Five charged spinless bosons on a sphere around a monopole

Five charged spinless bosons move on a continuous sphere of radius R = 1 bohr, pierced evenly by two flux quanta (all Landau levels, no Zeeman term). In units of R and ħ²/mR², and with kinetic momenta π, H = Σ½πᵢ² + ΣV over ten pairs, with V = 1/r along the chord r. E is the lowest level with L = 1.

Bounds are rounded outwards (lower ones down, upper ones up); a tiny safety margin can shift even round values. Gaps come from the printed numbers.

Shells l = 1, 2, 3, 4, … have energies 0.5, 2.5, 5.5, 9.5, … This symmetry first occurs in the configuration (1)⁵, and has 1, 1, 4, 2, 2, 5, 3, … multiplets at kinetic energies 2.5, 4.5, 6.5, 7.5, 8.5, 9.5, 10.5, … So r ≤ 2 gives E ≥ 2.5 + 10 × 0.5 = 7.5.

In Legendre polynomials 1/r = ΣPₖ and r = 4/3 − (4/5)P₁ − (4/21)P₂ − (4/45)P₃ − … By exchange symmetry and angular momentum J, that state and the first of some other symmetries have these numbers of pairs.
pair | J | ⟨1/r⟩ = ⟨P₀⟩ + ⟨P₁⟩ + … | ⟨r⟩ | L = 1 | L = 3 | L = 5 | L = 0
(1)², symmetric | 0 | 1 − 1/2 + 1/10 = 3/5 | 12/7 | 14/3 | 3 | 0 | 7/3
(1)², symmetric | 2 | 1 + 1/4 + 1/100 = 63/50 | 198/175 | 16/3 | 7 | 10 | 11/3
(1)(2), symmetric | 1 | 1 − 1/5 − 1/5 + 3/35 = 24/35 | 32/21 | 0 | 0 | 0 | 14/5
(1)(2), symmetric | 3 | 1 + 7/15 + 3/35 + 1/245 = 1144/735 | 416/441 | 0 | 0 | 0 | 6/5
For L = 1, first order is 2.5 + 1 × (2.8000 + 6.7200), so E ≤ 12.021. Bazley's V ≥ Π(ΠV⁻¹Π)⁻¹Π, with Π projecting on this configuration, puts 1/⟨r⟩ for ⟨1/r⟩, giving 2.5 + 1 × (2.7222 + 4.7138) ≈ 9.936, but the untouched levels start at 4.5, so only that much is proved.

Projecting V + c on all products under a kinetic cut leaves the others above cut − 10c. For example 1/(V + 0.9) ≈ 0.583 − 0.195P₁ − 0.100P₂ − 0.0604P₃ − … Against Rayleigh–Ritz there, relative to the Coulomb shift 8.88:
cut | multiplets | c | lower | upper | gap | time
6.5 | 2 | 0 | 6.500 | 11.859 | 60% | 20 ms
9.5 | 10 | 0 | 9.500 | 11.577 | 23% | 80 ms
12.5 | 28 | 0.1 | 10.865 | 11.458 | 6.7% | 0.20 s
16.5 | 60 | 0.5 | 10.990 | 11.407 | 4.7% | 0.73 s
20.5 | 121 | 0.9 | 11.057 | 11.381 | 3.6% | 6.9 s (with set-up for all rows)
At the last cut c = 0 would give 10.996. Altogether 11.057 ≤ E ≤ 11.381. In the trial state's main configurations, the projected (and trial) state has weight 0.923 (0.888) in (1)⁵, 0.035 (0.043) in (1)⁴(2), 0.027 (0.038) in (1)³(2)², 0.006 (0.012) in (1)³(2)(3) and 0.006 (0.011) in (1)⁴(3), and its pairs average P₁ ≈ −0.140 (−0.144), P₂ ≈ 0.013 (0.001) and P₃ ≈ −0.010 (−0.015).

The same method encloses those other symmetries' lowest levels.
symmetry | first in | first order | lowest level | against E
L = 3 | (1)⁵ | 2.5 + 1 × (1.8000 + 8.8200) ≈ 13.120 | [11.48, 11.84] | 0.099 to 0.783 above
L = 5 | (1)⁵ | 2.5 + 1 × (12.6000) ≈ 15.100 | [12.45, 12.84] | 1.069 to 1.783 above
L = 0 | (1)⁴(2) | 4.5 + 1 × (1.4000 + 4.6200 + 1.9200 + 1.8678) ≈ 14.308 | [13.27, 13.77] | 1.889 to 2.713 above